Frustrating spins 2 on a pair of edge-sharing tetrahedra

All 6 sites have spin s = 2. H = Σ J Sᵢ·Sⱼ over 11 bonds:
J = 4 on 1–2, 1–5, 2–3, 2–4, 2–6
J = 1 on 5–6
J = x on 1–3, 1–4, 1–6, 2–5, 3–4
As x rises from 0, bound the first point x* at which the ground state's total spin changes.

Bounds are rounded outwards (lower ones down, upper ones up), and the intercepts and slopes of the states' lines are rounded up. Percentages come from the printed bounds.

Write H = A + xB. For x ≤ 0, Lieb–Mattis applies to the sublattices {1,3,4,6} and {2,5}, of spins 4×2 = 8 and 2×2 = 4, so S = 4. Let E be the lowest energy with S = 4, and F that of the other 12 sectors. Certified diagonalization (<0.1 s) gives, at x = 0:
S | multiplets | energy ≥ | slope ⟨B⟩ ≤
0 | 65 | −65.452 | 1.857
1 | 180 | −72.958 | 4.646
2 | 260 | −80.667 | 8.444
3 | 295 | −88.468 | 13.251
4 | 285 | −96.322 | 19.066
5 | 240 | −89.952 | 17.242
6 | 180 | −81.227 | 15.640
7 | 120 | −69.407 | 14.546
The 5 sectors left out have energy ≥ −53.681.

Split B into solvable pieces, with S(…) summing spins:
  0.5 S(1,3,4)² ≥ 0
  S₁·S₆ ≥ −2×(2 + 1) = −6
  S₂·S₅ ≥ −2×(2 + 1) = −6
Subtract the squares' s(s+1) terms, 1.5×6 = 9. So B ≥ −6 − 6 − 9 = −21. By Weyl, F ≥ −89.952 − 21x while E's state at x = 0 gives E ≤ −96.321 + 19.066x, so x* ≥ 6.369/40.066 ≥ 0.158.

E and F are concave, so they lie above their chords and below their states' lines ⟨A⟩ + x⟨B⟩. The spin holds while one of E's lines is under F's chords, and has changed once one of F's lines is under E's chords. A coarse scan first finds the spin changed at x = 5, so start there.
x = 5: E ≥ −122.195 with line −50.408 − 14.357x, and F ≥ −124.217 (S = 3) with line −42.232 − 16.396x.
  −96.321 + 19.066x minus F's chord is −6.369 at 0 and 123.226 at 5, so x* ≥ 5×6.369/129.595 ≥ 0.24.
  −42.232 − 16.396x minus E's chord is 54.09 at 0 and −2.017 at 5, so x* ≤ 5×54.09/56.107 ≤ 4.83.
x = 3: E ≥ −94.298 with line −54.34 − 13.318x, and F ≥ −92.343 (S = 3) with line −46.727 − 15.205x.
  −96.321 + 19.066x minus F's chord is −6.369 at 0 and 53.22 at 3, so x* ≥ 3×6.369/59.589 ≥ 0.32.
  −42.232 − 16.396x minus E's chord is 2.878 at 3 and −2.017 at 5, so x* ≤ 3 + 2×2.878/4.895 ≤ 4.18.
x = 2: E ≥ −81.755 with line −59.16 − 11.296x, and F ≥ −78.138 (S = 3) with line −53.207 − 12.465x.
  −96.321 + 19.066x minus F's chord is −6.369 at 0 and 19.949 at 2, so x* ≥ 2×6.369/26.318 ≥ 0.48.
x = 1: E ≥ −78.622 with line −92.464 + 13.843x, and F ≥ −76.034 (S = 3) with line −86.6 + 10.568x.
  [0, 1] is safe: at worst, where two of E's lines meet at 3.857/5.223, −82.241 < −79.675.
  −92.464 + 13.843x minus F's chord is −2.587 at 1 and 13.36 at 2, so x* ≥ 1 + 1×2.587/15.947 ≥ 1.16.
x = 1.5: E ≥ −76.9581 with line −66.944 − 6.6759x, and F ≥ −73.4107 (S = 3) with line −67.7402 − 3.7802x.
  [1, 1.5] is safe: at worst, where two of E's lines meet at 25.52/20.5189, −75.247 < −74.756.
  [1.5, 2] is safe: at worst, where two of E's lines meet at 7.784/4.6201, −78.191 < −75.159.
  [2, 3] is safe: at worst, at 3, −94.294 < −92.343.
  −54.34 − 13.318x minus F's chord is −1.951 at 3 and 3.287 at 5, so x* ≥ 3 + 2×1.951/5.238 ≥ 3.74.
x = 4: E ≥ −108.0001 with line −51.9999 − 13.9999x, and F ≥ −108.0001 (S = 3) with line −43.9999 − 15.9999x.
  −51.9999 − 13.9999x minus F's chord is −1.6566 at 3 and 0.0006 at 4, so x* ≥ 3 + 1×1.6566/1.6572 ≥ 3.9996.
  −43.9999 − 15.9999x minus E's chord is 0.0006 at 4 and −1.8044 at 5, so x* ≤ 4 + 1×0.0006/1.805 ≤ 4.0004.

So 3.9996 ≤ x* ≤ 4.0004. The width is 0.020% of the lower end, and Weyl's bound reached 4.0% of that end. To first order in x, S = 3 would cross at (−88.468 + 96.322)/(19.066 − 13.251) ≈ 1.35. Classical spins start to cant near 1.06. Further diagonalization finds a ground state with S = 3 at x = 4.01 and 5; S = 2 at x = 10.